Three-index conditions on a few orbitals: singlet o-benzyne (C₆H₄) with C3–H1 at 1.3 Å, (8e, 8o)

The model geometry, chosen for the singlet, is planar C2v, with these bond lengths in Å: C1–C2 1.27; C1–C6, C2–C3 1.36; C3–C4, C5–C6 1.41; C4–C5 1.39; C3–H1, C6–H4 1.08; C4–H2, C5–H3 1.08. Angles: C5–C4–C3 123°, H2–C4–C3 118°, H1–C3–C4 123°. From there C3–H1 is set to 1.3 Å, the pieces moving rigidly. H is the Coulomb Hamiltonian of 8 electrons in the 8 natural orbitals of a ¹A′ CASSCF/6-31G solution, with 16 inner orbitals (14 a′, 2 a″) kept full. This finite model is defined by its integrals in double precision, and its lower bounds say nothing about the continuum.

Orbitals (Cs labels; main atomic weights):
1 (a′): σ(C3–C4, C4–H2); C4 2s 26%, C4 2p 26%, H2 1s 25%
2 (a′): σ(C3–C4, C4–H2); C4 2p 50%, H2 1s 18%, C3 2p 17%
3 (a′): σ(C3–H1); H1 1s 44%, C3 2p 43%
4 (a″): π(C3–C4); C3 2p 44%, C4 2p 41%
5 (a″): π*(C3–C4); C3 2p 43%, C4 2p 40%
6 (a′): σ*(C3–H1); H1 1s 52%, C3 2p 24%
7 (a′): σ*(C3–C4, C4–H2); C4 2s 32%, C3 2p 26%, C4 2p 16%
8 (a′): σ*(C4–H2); H2 1s 43%, C4 2p 40%

The determinant Φ with occupations |22220000⟩ lies at −229.2717 hartree. E is H's lowest singlet eigenvalue, in millihartree (mEh) from there, and −E will be called the correlation energy. On which orbitals must T1 and T2′ be imposed to mend the DQG lower bound?

Energy bounds are rounded outwards (lower ones down, upper ones up). The gaps and percentages that follow come from the printed numbers.

⟨H⟩ is linear in the one- and two-electron density matrices (the moments), so its minimum under conditions that every state obeys is a lower bound, here certified in interval arithmetic. The minimizing moments are called the optimum. With annihilators a, occupations n = a†a and their total N, ⟨B†B⟩ ≥ 0 for any linear combination B of monomials aa (D), a†a† (Q) or a†a (G). For aaa (T1) or a†aa (T2), the three-electron terms cancel in ⟨B†B + BB†⟩ ≥ 0. T2′ is ⟨B†B + CC†⟩ ≥ 0, where C is of type a†aa and B adds single annihilators to it. The moments are spin-invariant, and obey the sum rules ⟨X(N − 8)⟩ = ⟨XS_z⟩ = 0 for X = 1 or a†a.

Full CI (924 ¹A′ functions) gives a state Ψ with the leading weights |22220000⟩ 0.941, |22020200⟩ 0.015, |22202000⟩ 0.014, |21211010⟩ 0.0033, |12211010⟩ 0.0031, |11220011⟩ 0.0029 and occupations 1.983, 1.978, 1.963, 1.956, 0.044, 0.037, 0.021, 0.018. Ψ proves E ≤ −92.402 and is numerically exact, so a lower bound's gap to that is its own slack. DQG gives E ≥ −101.28 in 0.4 s, a gap of 8.878 mEh, or 9.6% of the correlation energy.

Restricted to k orbitals, T1 and T2′ are matrices with one row for each operator, or k(2k² − k + 1) spin-adapted rows. The DQG optimum, with (uncertified) occupations 1.979, 1.976, 1.960, 1.948, 0.052, 0.040, 0.023, 0.022, violates them by over 10⁻⁵ on 4 of the 28 pairs, 40 of the 56 triples and 68 of the 70 quadruples of orbitals. An eigenvalue is the least value of a condition's mean square over B with coefficients of norm 1. Each line below adds the conditions on one of the most violated sets to DQG, or on all sets of a size at once, as separate matrices.
orbitals | rows | lowest eigenvalue | E ≥ | DQG gap closed
{3,5} | 14 | −0.00054 | −101.28 | 0%
{3,8} | 14 | −0.00008 | −101.28 | 0%
{3,5,6} | 48 | −0.0015 | −101.25 | 0.3%
{4,5,6} | 48 | −0.0013 | −101.26 | 0.2%
{2,3,6} | 48 | −0.0012 | −101.26 | 0.2%
{3,4,5,6} | 116 | −0.0064 | −100.58 | 7.9%
{2,3,6,7} | 116 | −0.0040 | −100.91 | 4.2%
{2,3,5,6} | 116 | −0.0028 | −101.11 | 1.9%
{1,3,6,7} | 116 | −0.0027 | −101.09 | 2.1%
all pairs | 392 | – | −101.28 | 0%
all triples | 2688 | – | −100.99 | 3.3%
all quadruples | 8120 | – | −99.09 | 25%

Now grow the best of those quadruples, 3 [σ(C3–H1)], 4 [π(C3–C4)], 5 [π*(C3–C4)] and 6 [σ*(C3–H1)], by adding each time the orbital that exposes the lowest eigenvalue. The DQG optimum violates T1 on the set. Take B₁ = a₆↑a₄↓a₄↑ and B₂ = a₅↑a₄↑a₃↓ (braces are anticommutators).
rounded mean of | Ψ | DQG
{B₁†, B₁} = n₄↑n₄↓n₆↑ + (1−n₄↑)(1−n₄↓)(1−n₆↑) = 1 − n₄↑ − n₄↓ − n₆↑ + n₄↑n₄↓ + n₄↑n₆↑ + n₄↓n₆↑ | 0.0312 | 0.0310
{B₂†, B₂} = n₃↓n₄↑n₅↑ + (1−n₃↓)(1−n₄↑)(1−n₅↑) | 0.0019 | 0.0004
{B₁†, B₂} = −[n₄↑ + (1−n₄↑)]a†₄↓a†₆↑a₅↑a₃↓ = −a†₄↓a†₆↑a₅↑a₃↓ | 0.0052 | 0.0090
In the last column the cross term's size exceeds the Cauchy–Schwarz limit √(0.0310×0.0004) = 0.0035. For B = B₁ − 3B₂, ⟨B†B + BB†⟩ = 0.0310 + 9×0.0004 − 6×0.0090 = −0.0194, against 0.0171 in Ψ.
The DQG optimum violates T2′ on the set. Take B₁ = a†₄↓a₅↑a₃↑ and B₂ = a†₃↓a₆↑a₃↑.
rounded mean of | Ψ | DQG
{B₁†, B₁} = n₃↑(1−n₄↓)n₅↑ + (1−n₃↑)n₄↓(1−n₅↑) = n₄↓ − n₃↑n₄↓ + n₃↑n₅↑ − n₄↓n₅↑ | 0.0318 | 0.0314
{B₂†, B₂} = n₃↑(1−n₃↓)n₆↑ + (1−n₃↑)n₃↓(1−n₆↑) | 0.0019 | 0.0006
{B₁†, B₂} = −[n₃↑ + (1−n₃↑)]a†₃↓a†₅↑a₆↑a₄↓ = −a†₃↓a†₅↑a₆↑a₄↓ | 0.0052 | 0.0090
In the last column the cross term's size exceeds the Cauchy–Schwarz limit √(0.0314×0.0006) = 0.0043. For B = B₁ − 3B₂, ⟨B†B + BB†⟩ = 0.0314 + 9×0.0006 − 6×0.0090 = −0.0172, against 0.0177 in Ψ. With 116 rows on {3,4,5,6} (0.5 s), E ≥ −100.58: 7.9% of the DQG gap is closed.

Adding orbital 1, 2, 7 or 8 would expose an eigenvalue of −0.0021, −0.0038, −0.0026 or −0.0025, so 2 [σ(C3–C4, C4–H2)] is next. The previous optimum violates T1 on the enlarged set. Take B₁ = a₆↑a₅↓a₅↑, B₂ = a₆↑a₃↑a₂↓ and B₃ = a₆↑a₃↓a₃↑.
rounded mean of | Ψ | optimum
{B₁†, B₁} = n₅↑n₅↓n₆↑ + (1−n₅↑)(1−n₅↓)(1−n₆↑) = 1 − n₅↑ − n₅↓ − n₆↑ + n₅↑n₅↓ + n₅↑n₆↑ + n₅↓n₆↑ | 0.9552 | 0.9560
{B₂†, B₂} = n₂↓n₃↑n₆↑ + (1−n₂↓)(1−n₃↑)(1−n₆↑) | 0.0016 | 0.0010
{B₃†, B₃} = n₃↑n₃↓n₆↑ + (1−n₃↑)(1−n₃↓)(1−n₆↑) | 0.0017 | 0.0010
{B₁†, B₂} = [n₆↑ + (1−n₆↑)]a†₅↑a†₅↓a₃↑a₂↓ = a†₅↑a†₅↓a₃↑a₂↓ | −0.0044 | −0.0250
{B₁†, B₃} = [n₆↑ + (1−n₆↑)]a†₅↑a†₅↓a₃↓a₃↑ = a†₅↑a†₅↓a₃↓a₃↑ | −0.0095 | −0.0161
{B₂†, B₃} = −[n₃↑n₆↑ − (1−n₃↑)(1−n₆↑)]a†₂↓a₃↓ = (1 − n₃↑ − n₆↑)a†₂↓a₃↓ | −0.0005 | −0.0009
For B = B₁ + 16B₂ + 14B₃, the last column gives ⟨B†B + BB†⟩ = 0.9560 + 256×0.0010 + 196×0.0010 − 32×0.0250 − 28×0.0161 − 448×0.0009 = −0.2460, against 1.0672 in Ψ.
The previous optimum violates T2′ on the enlarged set. Take B₁ = a†₂↓a₆↑a₅↑ and B₂ = a†₅↓a₆↑a₃↑.
rounded mean of | Ψ | optimum
{B₁†, B₁} = (1−n₂↓)n₅↑n₆↑ + n₂↓(1−n₅↑)(1−n₆↑) = n₂↓ − n₂↓n₅↑ − n₂↓n₆↑ + n₅↑n₆↑ | 0.95219 | 0.95471
{B₂†, B₂} = n₃↑(1−n₅↓)n₆↑ + (1−n₃↑)n₅↓(1−n₆↑) | 0.00132 | 0.00038
{B₁†, B₂} = [n₆↑ + (1−n₆↑)]a†₅↑a†₅↓a₃↑a₂↓ = a†₅↑a†₅↓a₃↑a₂↓ | −0.00445 | −0.02499
In the last column the cross term's size exceeds the Cauchy–Schwarz limit √(0.95471×0.00038) = 0.01905. For B = B₁ + 28B₂, ⟨B†B + BB†⟩ = 0.95471 + 784×0.00038 − 56×0.02499 = −0.14681, against 1.73787 in Ψ. With 230 rows on {2,3,4,5,6} (0.5 s), E ≥ −100.06: 14% of the DQG gap is closed.

Adding orbital 1, 7 or 8 would expose an eigenvalue of −0.0033, −0.0034 or −0.0030, so 7 [σ*(C3–C4, C4–H2)] is next. The previous optimum violates T1 on the enlarged set. Take B₁ = a₇↑a₆↑a₄↑ and B₂ = a₆↑a₅↑a₃↑.
rounded mean of | Ψ | optimum
{B₁†, B₁} = n₄↑n₆↑n₇↑ + (1−n₄↑)(1−n₆↑)(1−n₇↑) = 1 − n₄↑ − n₆↑ − n₇↑ + n₄↑n₆↑ + n₄↑n₇↑ + n₆↑n₇↑ | 0.01930 | 0.02284
{B₂†, B₂} = n₃↑n₅↑n₆↑ + (1−n₃↑)(1−n₅↑)(1−n₆↑) | 0.00113 | 0.00042
{B₁†, B₂} = −[n₆↑ + (1−n₆↑)]a†₄↑a†₇↑a₅↑a₃↑ = −a†₄↑a†₇↑a₅↑a₃↑ | −0.00309 | −0.00389
In the last column the cross term's size exceeds the Cauchy–Schwarz limit √(0.02284×0.00042) = 0.00310. For B = B₁ + 5B₂, ⟨B†B + BB†⟩ = 0.02284 + 25×0.00042 − 10×0.00389 = −0.00556, against 0.01665 in Ψ.
The previous optimum violates T2′ on the enlarged set. Take B₁ = a†₅↓a₇↑a₄↑ and B₂ = a†₇↓a₅↑a₄↑.
rounded mean of | Ψ | optimum
{B₁†, B₁} = n₄↑(1−n₅↓)n₇↑ + (1−n₄↑)n₅↓(1−n₇↑) = n₅↓ − n₄↑n₅↓ + n₄↑n₇↑ − n₅↓n₇↑ | 0.02172 | 0.02079
{B₂†, B₂} = n₄↑n₅↑(1−n₇↓) + (1−n₄↑)(1−n₅↑)n₇↓ | 0.00129 | 0.00011
{B₁†, B₂} = −[n₄↑ + (1−n₄↑)]a†₇↑a†₇↓a₅↓a₅↑ = −a†₇↑a†₇↓a₅↓a₅↑ | −0.00235 | −0.00337
In the last column the cross term's size exceeds the Cauchy–Schwarz limit √(0.02079×0.00011) = 0.00151. For B = B₁ + 4B₂, ⟨B†B + BB†⟩ = 0.02079 + 16×0.00011 − 8×0.00337 = −0.00441, against 0.02356 in Ψ. With 402 rows on {2,3,4,5,6,7} (0.9 s), E ≥ −99.17: 24% of the DQG gap is closed.

Adding orbital 1 or 8 would expose an eigenvalue of −0.0040 or −0.0035, so 1 [σ(C3–C4, C4–H2)] is next. With 644 rows on {1,2,3,4,5,6,7} (2.1 s), E ≥ −96.93: 49% of the DQG gap is closed.

Orbital 8 [σ*(C4–H2)] comes last. With 968 rows on {1,2,3,4,5,6,7,8} (5.2 s), E ≥ −92.678: 97% of the DQG gap is closed, and 0.276 mEh (0.30% of the correlation energy) is left.

Leaving one orbital out loses part of the full gain, from DQG to T1 and T2′ on all orbitals:
orbital | occupation in Ψ | E ≥ | share of the full gain lost
1 [σ(C3–C4, C4–H2)] | 1.983 | −97.53 | 56%
2 [σ(C3–C4, C4–H2)] | 1.978 | −97.47 | 56%
3 [σ(C3–H1)] | 1.963 | −97.14 | 52%
4 [π(C3–C4)] | 1.956 | −96.23 | 41%
5 [π*(C3–C4)] | 0.044 | −96.31 | 42%
6 [σ*(C3–H1)] | 0.037 | −97.13 | 52%
7 [σ*(C3–C4, C4–H2)] | 0.021 | −97.44 | 55%
8 [σ*(C4–H2)] | 0.018 | −96.93 | 49%

So 7 of the 8 orbitals, with 67% of the rows, bring 51% of what all 8 gain.